A two-dimensional exciton on an ionized acceptor in a trap: a moment bootstrap for the energy, and which identities to add

Particles 1 and 2 move in the xy plane with masses 1 and 1 and charges −1 and 1, around a fixed particle 3 of charge −1. The distances of 1 and 2 from 3 are a and b, and from each other u. Throughout, ∇² stands for Σ∇ᵢ²/mᵢ and ∇f·∇g for Σ∇ᵢf·∇ᵢg/mᵢ, summed over the moving particles. Harmonic traps of frequencies 5 and 10 pull 1 and 2 towards 3. E is the ground-state energy. In units with ħ = 1, in which the Coulomb energy of unit charges at unit distance is 1,
  H = −∇²/2 + V, with V = 1/a − 1/b − 1/u + 25a²/2 + 50b².
A large variational calculation gives E ≈ 8.7963 (computed). The task is to prove a lower bound without a basis set.

The configurations are |a − b| ≤ u ≤ a + b. The cosines of the triangle's angles at 1, 2 and 3 are c₁ = (a² + u² − b²)/(2au), c₂ = (b² + u² − a²)/(2bu) and c = (a² + b² − u²)/(2ab). The lowest state is unique and has no nodes, so it is a function of a, b and u. With Δ = ∇²,
  |∇a|² = 1, |∇b|² = 1, |∇u|² = 2, ∇a·∇b = 0, ∇a·∇u = c₁, ∇b·∇u = c₂, Δa = 1/a, Δb = 1/b, Δu = 2/u.

Let ψ be the lowest state, ⟨X⟩ the mean of X with weight |ψ|², and g = ∇ ln ψ. For any function f, ⟨f(H − E)⟩ = 0, which after integrating by parts reads
  ⟨f|g|²/2 + f(V − E) − Δf/4⟩ = 0.
For any vector field Y, integrating by parts gives
  ⟨Y·g + div Y/2⟩ = 0,
where div(h∇v) = ∇h·∇v + hΔv. Here Y and ∇f must stay bounded near the charges, have no jumps, and grow at most like a power, so that no boundary term is left. The bootstrap keeps a few of these identities, forgets that they come from a wave function, and allows any probability distribution of the configuration and of g that satisfies them. The bound is the lowest energy of any allowed distribution. An identity that this distribution already satisfies can't improve it alone. One that it violates may not either, if other distributions tie with it. To prove a bound, add the identities with multipliers, so that f and Y become sums, and κ multiplies the virial theorem, ⟨|g|²/2 − V′/2⟩ = 0, where V′ is the derivative of V with respect to a dilation, which multiplies each term by its degree in length. Completing the square in g gives
  ⟨f(V − E) − κV′/2 − Δf/4 + div Y/2 − |Y|²/(2(f + κ))⟩ ≤ 0, provided that f ≥ 0 and f + κ ≥ 0.
So if the function in these brackets is nowhere negative with E₀ in place of E, then (E − E₀)⟨f⟩ ≥ 0, and E ≥ E₀. “Proved” means that this was verified rigorously for all configurations by Bernstein subdivision. Proved bounds are rounded down, and the gaps and their percentages come from the bounds and E as printed. Limits are for ε → 0⁺, and a vanishing probability can still add to a mean that is large there. The distributions are rounded, so they meet even the kept identities only to within about 3% of their terms.

Each round scans a list of 28 simple identities for single additions, taking each f with its matching Y. It also looks for groups, by adding all the identities up to some degree and, if they gain, dropping the least useful in turn. It sets aside additions that gain too little, are numerically doubtful, or would bring more than 8 new identities or 20 in all. Of the rest it keeps the one with the largest estimate of ln(old gap/new gap)/(n + 1), even if another has a better bound. Here n is the number of identities added, and the gap is to the computed E. Any other additions shown are picked afterwards, and only if their bounds are worse and don't nearly tie. The tests on the distributions also come afterwards, and play no part in the choice.

Start with (1), (2), (3) and (4):
  (1) f = 1: ⟨|g|²⟩/2 + ⟨1/a⟩ − ⟨1/b⟩ − ⟨1/u⟩ + 25⟨a²⟩/2 + 50⟨b²⟩ − E = 0.
  (2) Y = ∇a: ⟨∇a·g⟩ + ⟨1/a⟩/2 = 0.
  (3) Y = ∇b: ⟨∇b·g⟩ + ⟨1/b⟩/2 = 0.
  (4) Y = ∇u: ⟨∇u·g⟩ + ⟨1/u⟩ = 0.
With f = 1 and Y = 0.4∇a + 2.6∇b + ∇u, E ≥ 0.6 is proved, which leaves a gap of 8.2 to the computed E.
The allowed distribution with the lowest energy is about this one (computed), which no wave function has:
  probability 1 at a = 0.36, b = 0.14, u = 0.5 (in line on opposite sides of 3), with g = −0.4∇a − 2.6∇b − ∇u
  probability 2.9ε at a = 0.5 + ε, b = 0.5, u = ε (particles 1 and 2 together), with g = −0.4∇a − 2.6∇b − ∇u

Round 1. Some of the candidate identities, tested on this distribution with E = 0.6:
  (5) Y = a∇u: ⟨a∇u·g⟩ + ⟨a/u⟩ + ⟨c₁⟩/2 = 0.
    Here the left side is −1.80 + 2.17 + 0.50 ≈ 0.87.
  (6) Y = u∇u: ⟨u∇u·g⟩ + 2 = 0.
    Here the left side is −2.50 + 2.00 ≈ −0.50.
  (7) Y = b∇b: ⟨b∇b·g⟩ + 1 = 0.
    Here the left side is −0.50 + 1.00 ≈ 0.50.
  (8) Y = a∇a: ⟨a∇a·g⟩ + 1 = 0.
    Here the left side is −0.50 + 1.00 ≈ 0.50.
  (9) f = a: ⟨a|g|²⟩/2 − ⟨1/a⟩/4 + 1 − ⟨a/b⟩ − ⟨a/u⟩ + 25⟨a³⟩/2 + 50⟨ab²⟩ − E⟨a⟩ = 0.
    Here the left side is 2.69 − 0.69 + 1.00 − 2.57 − 2.17 + 0.58 + 0.35 − 0.22 ≈ −1.03.
  (10) Y = a∇b: ⟨a∇b·g⟩ + ⟨a/b⟩/2 = 0.
    Here the left side is −1.30 + 1.29 ≈ −0.01.
Adding identities to those kept so far would give (computed):
  (5): no gain (meaning under about 1% of what is left to gain)
  (5), (8), (9) and (10): E ≥ 3.1
  (6), (7) and (8): E ≥ 6.7
  (7): E ≥ 3.0
Keep (6), (7) and (8). Leaving one of them out would give, for example (computed):
  (6) and (7) alone: E ≥ 4.0
  (6) and (8) alone: E ≥ 4.0
With f = 1 and Y = (5.5a − 0.6)∇a + (2 + 6.2b)∇b + (1.04 − u)∇u, E ≥ 6.6 is proved, which leaves a gap of 2.2.
The allowed distribution with the lowest energy is about this one (computed), which no wave function has:
  probability 0.579 at a = 0.381, b = 0.148, u = 0.529 (in line on opposite sides of 3), with g = −1.5∇a − 2.92∇b − 0.51∇u
  probability 0.36 at a = 0.257, b = 0.347, u = 0.09 (in line on the same side of 3), with g = −0.81∇a − 4.15∇b − 0.95∇u
  probability 0.061 at a = 1.39, b = 0.29, u = 1.1 (in line on the same side of 3), with g = −7.05∇a − 3.8∇b + 0.06∇u
  probability 2.9ε at a = 1 + ε, b = ε, u = 1 (particle 2 at 3, in line on the same side of 3), with g = −4.9∇a − 2∇b − 0.04∇u

Round 2. Some of the candidate identities, tested on this distribution with E = 6.6:
  (11) The virial theorem, from ⟨[H, G]⟩ = 0 for the generator G of dilations: ⟨|g|²⟩/2 + ⟨1/a⟩/2 − ⟨1/b⟩/2 − ⟨1/u⟩/2 − 25⟨a²⟩/2 − 50⟨b²⟩ = 0.
    Here the left side is 11.2 + 1.5 − 4.0 − 2.6 − 2.8 − 3.1 ≈ 0.2.
  (9) as above.
    Here the left side is 5.65 − 0.74 + 1.00 − 4.95 − 1.52 + 2.52 + 1.16 − 2.63 ≈ 0.49.
  (10) as above.
    Here the left side is −1.56 + 2.47 ≈ 0.91.
  (5) as above.
    Here the left side is −1.95 + 1.52 + 0.14 ≈ −0.29.
  (12) Y = b∇u: ⟨b∇u·g⟩ + ⟨b/u⟩ + ⟨c₂⟩/2 = 0.
    Here the left side is −1.18 + 1.57 + 0.44 ≈ 0.83.
Adding identities to those kept so far would give (computed):
  (11): no gain
  (5), (9), (10) and (12): E ≥ 7.49
  (12): E ≥ 6.95
  (10): no gain
Keep (5), (9), (10) and (12). Leaving one of them out would give, for example (computed):
  (5), (9) and (10) alone: E ≥ 6.78
  (9), (10) and (12) alone: E ≥ 7.18
  (5), (9) and (12) alone: E ≥ 7.18
With f = 1 + 0.35a and Y = (7.4a − 1.19)∇a + (2 + 0.7a + 7b)∇b + (1 − 0.5a + 0.9b − 0.84u)∇u, E ≥ 7.47 is proved, which leaves a gap of 1.3.
The allowed distribution with the lowest energy is about this one (computed), which no wave function has:
  probability 0.5 at a = 0.347, b = 0.23, u = 0.565 (156° apart as seen from 3), with g = −1.23∇a − 3.44∇b − 0.5∇u
  probability 0.27 at a = 0.755, b = 0.159, u = 0.596 (in line on the same side of 3), with g = −3.48∇a − 2.88∇b − 0.21∇u
  probability 0.23 at a = 0.162, b = 0.358, u = 0.196 (in line on the same side of 3), with g = −0.0083∇a − 4.37∇b − ∇u
  probability 2.4ε² at a = ε + ε², b = ε², u = ε (both at 3, in line on the same side of 3), with g = 1.19∇a − 2∇b − ∇u
  probability 1.4ε at a = 0.2, b = 0.2 + ε, u = ε (particles 1 and 2 together), with g = −0.27∇a − 3.31∇b − 1.01∇u
  probability 0.87ε at a = 0.8 + ε, b = ε, u = 0.8 (particle 2 at 3, in line on the same side of 3), with g = −3.7∇a − 2∇b + 0.056∇u
  probability 0.56ε² at a = ε, b = ε + ε², u = ε² (both at 3, in line on the same side of 3), with g = 1.19∇a − 2∇b − ∇u

Round 3. Some of the candidate identities, tested on this distribution with E = 7.47:
  (13) Y = b∇a: ⟨b∇a·g⟩ + ⟨b/a⟩/2 = 0.
    Here the left side is −0.275 + 0.448 ≈ 0.173.
  (14) f = u: ⟨u|g|²⟩/2 − ⟨1/u⟩/2 − 1 + ⟨u/a⟩ − ⟨u/b⟩ + 25⟨a²u⟩/2 + 50⟨b²u⟩ − E⟨u⟩ = 0.
    Here the left side is 4.94 − 2.24 − 1.00 + 1.31 − 3.06 + 1.59 + 1.24 − 3.65 ≈ −0.87.
  (15) Y = u∇a: ⟨u∇a·g⟩ + ⟨u/a⟩/2 + ⟨c₁⟩/2 = 0.
    Here the left side is −1.04 + 0.65 + 0.27 ≈ −0.12.
  (16) Y = u∇b: ⟨u∇b·g⟩ + ⟨u/b⟩/2 + ⟨c₂⟩/2 = 0.
    Here the left side is −1.78 + 1.53 + 0.22 ≈ −0.03.
  (17) f = b: ⟨b|g|²⟩/2 − ⟨1/b⟩/4 − 1 + ⟨b/a⟩ − ⟨b/u⟩ + 25⟨a²b⟩/2 + 50⟨b³⟩ − E⟨b⟩ = 0.
    Here the left side is 2.73 − 1.95 − 1.00 + 0.90 − 0.98 + 0.51 + 0.89 − 1.79 ≈ −0.69.
  (18) Y = au∇u: ⟨au∇u·g⟩ + 2⟨a⟩ + ⟨uc₁⟩/2 = 0.
    Here the left side is −0.714 + 0.829 + 0.197 ≈ 0.312.
  (11) as above.
    Here the left side is 10.8 + 1.6 − 3.9 − 2.2 − 2.8 − 3.1 ≈ 0.4.
Adding identities to those kept so far would give (computed):
  (13): E ≥ 7.67
  (14), (15) and (16): no gain
  (13) and (17): E ≥ 7.67
  (18): E ≥ 7.79
  (11): no gain
Keep (18). With f = 1 + 0.38a and Y = (7.5a − 1.22)∇a + (2 + 0.76a + 6.7b)∇b + (1 − a + 1.4b − 1.08u + 1.2au)∇u, E ≥ 7.76 is proved, which leaves a gap of 1.0.

Round 4. Adding identities to those kept so far would give (computed):
  (13): E ≥ 8.00
  (16): E ≥ 7.80
  (15): no gain
Keep (13). With f = 1 + 0.475a and Y = (−1.76 + 8a + 1.7b)∇a + (2.002 + 0.95a + 7.2b)∇b + (1.006 − 1.1a + 1.6b − 1.3u + 1.5au)∇u, E ≥ 7.97 is proved, which leaves a gap of 0.83.
One more round was tried, but did not end in a better proved bound.

With 13 identities, the gap is 10% of the first one.